Sums of squares for a spin-½ chain of period two with XZ, XX and Z terms

Each cell n ∈ ℤ has two spins ½, with Pauli matrices (Xₙ, Yₙ, Zₙ) and (X′ₙ, Y′ₙ, Z′ₙ), and

H = Σₙ [X′ₙZₙ₊₁ − 0.75 XₙX′ₙ + 0.75 Z′ₙ].

Bound the ground-state energy per cell, e, by writing H as a constant plus squares.

Bounds are rounded outwards (lower ones down, upper ones up), but values after ≈ are rounded to the nearest. Gaps come from the printed numbers, unless stated otherwise.

Term by term, e ≥ −2.5. Anticommuting terms do better: (X′₁Z₂ − 0.75X₂X′₂)² = 1.5625, which leaves 0.75Z′₁, so e ≥ −0.75 − 1.25 = −2.

A square A†A has a nonnegative mean, and a Pauli string's lies in [−1, 1]. Write ≃ for equality once summed over translates.
A = 7 + 6Z′₁ + 4X′₁Z₂ has A†A = 101 + 84Z′₁ + 56X′₁Z₂.
B = 7 + 4X′₁Z₂ − 6X₂X′₂ has B†B = 101 + 56X′₁Z₂ − 84X₂X′₂ ≃ 101 − 84X₁X′₁ + 56X′₁Z₂.
The summand of H is then ≃ (1/112) A†A + (1/112) B†B − 101/56, so e ≥ −101/56 ≈ −1.8036.

A better choice:
C = 11 + 11X′₁Z₂ − 5iY′₁Z₂ − 5X₂X′₂ has C†C = 292 + 110Z′₁ + 242X′₁Z₂ − 110X₂X′₂ + 50Y′₁Y₂X′₂ ≃ 292 + 110Z′₁ − 110X₁X′₁ + 242X′₁Z₂ + 50Y′₁Y₂X′₂.
D = 12 + 8Z′₂ + 4iX₁Y′₁ + 6iY′₁Z₂ − 8X₂X′₂ + 3X′₂Z₃ has D†D = 333 + 192Z′₂ − 192X₂X′₂ + 72X′₂Z₃ + 48X₁Z₂ − 48X₂Z₃ − 96Y′₁Y₂X′₂ ≃ 333 + 192Z′₁ − 192X₁X′₁ + 72X′₁Z₂ − 96Y′₁Y₂X′₂.
The summand of H is then ≃ 0.00357 C†C + 0.00186 D†D − 1.66182 + 0.00018 Z′₁ − 0.00018 X₁X′₁ + 0.00214 X′₁Z₂ + 0.00006 Y′₁Y₂X′₂, so e ≥ −1.66182 − 0.00018 − 0.00018 − 0.00214 − 0.00006 = −1.66438.

Matrix-product states of bond dimension χ give e ≤ −1.596 (χ = 2), −1.5999 (χ = 4) and −1.6000 (χ = 8 to 32). From its unrounded means, the best has ⟨C†C⟩ = 4.157 and ⟨D†D⟩ = 26.13. With their weights these contribute 0.0148 + 0.0486 = 0.0634 to its excess of about 0.0644 over −1.66438, and the leftover strings the rest. The best product state found has −1.4577, which puts the correlation energy at about 0.1423. Gaps to −1.6000 below are fractions of that.

A semidefinite program finds the best squares built from all strings, of limited length, in a window of sites (ordered 1, 1′, 2, …), with leftover terms of H bounded by their size:

most factors | most sites spanned | window | strings | e ≥ | gap | time
1 | 1 | 4 | 13 | −1.904 | 214% | 0.02 s
1 | 1 | 12 | 37 | −1.904 | 214% | 0.02 s
2 | 2 | 4 | 40 | −1.673 | 51% | 0.02 s
2 | 2 | 10 | 112 | −1.643 | 30% | 0.04 s
2 | 3 | 6 | 100 | −1.636 | 25% | 0.05 s
3 | 3 | 4 | 112 | −1.673 | 51% | 0.04 s
3 | 3 | 6 | 208 | −1.628 | 20% | 0.1 s
2 | 3 | 10 | 184 | −1.632 | 22% | 0.09 s
3 | 3 | 8 | 304 | −1.618 | 13% | 0.2 s
3 | 3 | 12 | 496 | −1.6094 | 6.6% | 0.4 s
3 | 4 | 6 | 397 | −1.628 | 20% | 0.2 s
4 | 4 | 6 | 640 | −1.628 | 20% | 0.5 s
4 | 4 | 8 | 1024 | −1.618 | 13% | 1 s

So −1.6094 ≤ e ≤ −1.6000. The lower bound comes from the row (3, 3, 12), by a separate certificate that is not printed. The row (3, 3, 12) falls from −1.6094 to −1.619 when the squares may not use X′ₙYₙ₊₁X′ₙ₊₁ anywhere, −1.616 without Y′ₙZₙ₊₁, −1.614 without XₙY′ₙ, −1.611 without X′ₙYₙ₊₁Y′ₙ₊₁, −1.6096 without the identity, −1.6096 without XₙX′ₙ and −1.6096 without Z′ₙ. Dropping X′ₙZₙ₊₁ alone widens its unrounded gap by under 2%. Other strings, which it uses no more than these, were not tested.

uncertified mean | best row's optimum | trial state
X′ₙZₙ₊₁ | −0.707 | −0.702
XₙX′ₙ | 0.598 | 0.598
Z′ₙ | −0.604 | −0.598
Y′ₙYₙ₊₁X′ₙ₊₁ | 0.294 | 0.276